Barta's bound for the XY model on a 9-site fragment of the triangular lattice

For 9 spins 1/2, H = Σ (−SᵢˣSⱼˣ − SᵢʸSⱼʸ) over 12 bonds: 1–2, 1–3, 2–3, 2–4, 3–4, 4–5, 5–7, 6–7, 6–8, 6–9, 7–9, 8–9. Bound the lowest energy E with total Sᶻ = 1/2, and the step from E to the lowest energy with Sᶻ = 3/2.

Bounds are rounded outwards (lower ones down, upper ones up) unless marked “about”, and the stars' minima are rounded down. Errors and the step's range come from the printed bounds.

Every exchange element is −1/2, though the graph has odd loops, so E ≥ min Hψ/ψ for any ψ > 0 on the 126 configurations with 4 spins down. If a counts antiparallel bonds, ψ = 1 has Hψ/ψ = −0.5a. As a is at most 10 and averages 12×2×4×5/(9×8) = 20/3, −5 ≤ E ≤ −3.333.

Take ψ = tᵃ with t = 1.13. Exchanging an antiparallel bond's spins adds −½t^(the change in a) to the diagonal energy. The worst configuration at each a:
a | configurations | down spins of the worst | Hψ/ψ
10 | 1 | {1,4,7,8} | −½(4t⁻¹ + 4t⁻² + 2t⁻³) ≥ −4.030
9 | 10 | {1,4,6,7} | −½(t + 2 + 3t⁻¹ + 2t⁻² + t⁻³) ≥ −4.023
8 | 27 | {2,3,6,7} | −½(2t + 4 + 2t⁻¹) ≥ −4.015
7 | 40 | {1,2,6,7} | −½(t² + 3t + 3) ≥ −3.834
6 | 24 | {1,5,6,7} | −½(t³ + t² + 3t + 1) ≥ −3.555
5 | 12 | {2,3,4,8} | −½(t³ + 4t) ≥ −2.982
4 | 8 | {1,2,3,8} | −½(2t² + 2t) ≥ −2.407
3 | 2 | {2,3,4,5} | −½(t³ + 2t) ≥ −1.852
1 | 2 | {1,2,3,4} | −½(t³) ≥ −0.722
So E ≥ −4.030. Raising t worsens the row a = 8, and lowering it a = 10. Numerically, those values of a hold 38% and 3.3% of the true state's weight.

For comparison, a star of d bonds with Sᶻ = m has its lowest level at −Δ/4 − ½√((d+1)²/4 + (Δ² − 1)m²) if |m| ≤ (d − 1)/2, where Δ = 0 is the zz coupling. Its polarized states, at Δd/4, lie higher. H is half the sum of the stars of 2 and 3 bonds around every site, with the minima −½√(1.5² − 1×0.5²) and −4/4, so E ≥ ½(−3×0.708 − 6×1) = −4.062.

The eigenvector certifies −3.72798 ≤ E ≤ −3.72797. Barta's and Rayleigh's bounds, each optimized, with parameters counted after symmetry and errors relative to that upper end:
  tᵃ (1 parameter): −4.016 (7.7%) and −3.619 (2.9%)
  a factor per bond and site (7 parameters): −3.866 (3.7%) and −3.647 (2.2%)
  + pairs at distance 2 (10 parameters): −3.748 (0.54%) and −3.72782 (0.0040%)
  + all pairs (12 parameters): −3.7372 (0.25%) and −3.72788 (0.0024%)
Rayleigh's best t is about 1.290, and at its unrounded value Barta's bound is about −4.3.

With 3 spins down, such functions give [−3.3256, −3.32261]. So by them alone the step lies between −3.3256 + 3.72788 = 0.40228 and −3.32261 + 3.7372 = 0.41459. That sector's eigenvector certifies [−3.32268, −3.32267], and the two eigenvectors narrow the difference to [0.40529, 0.40531].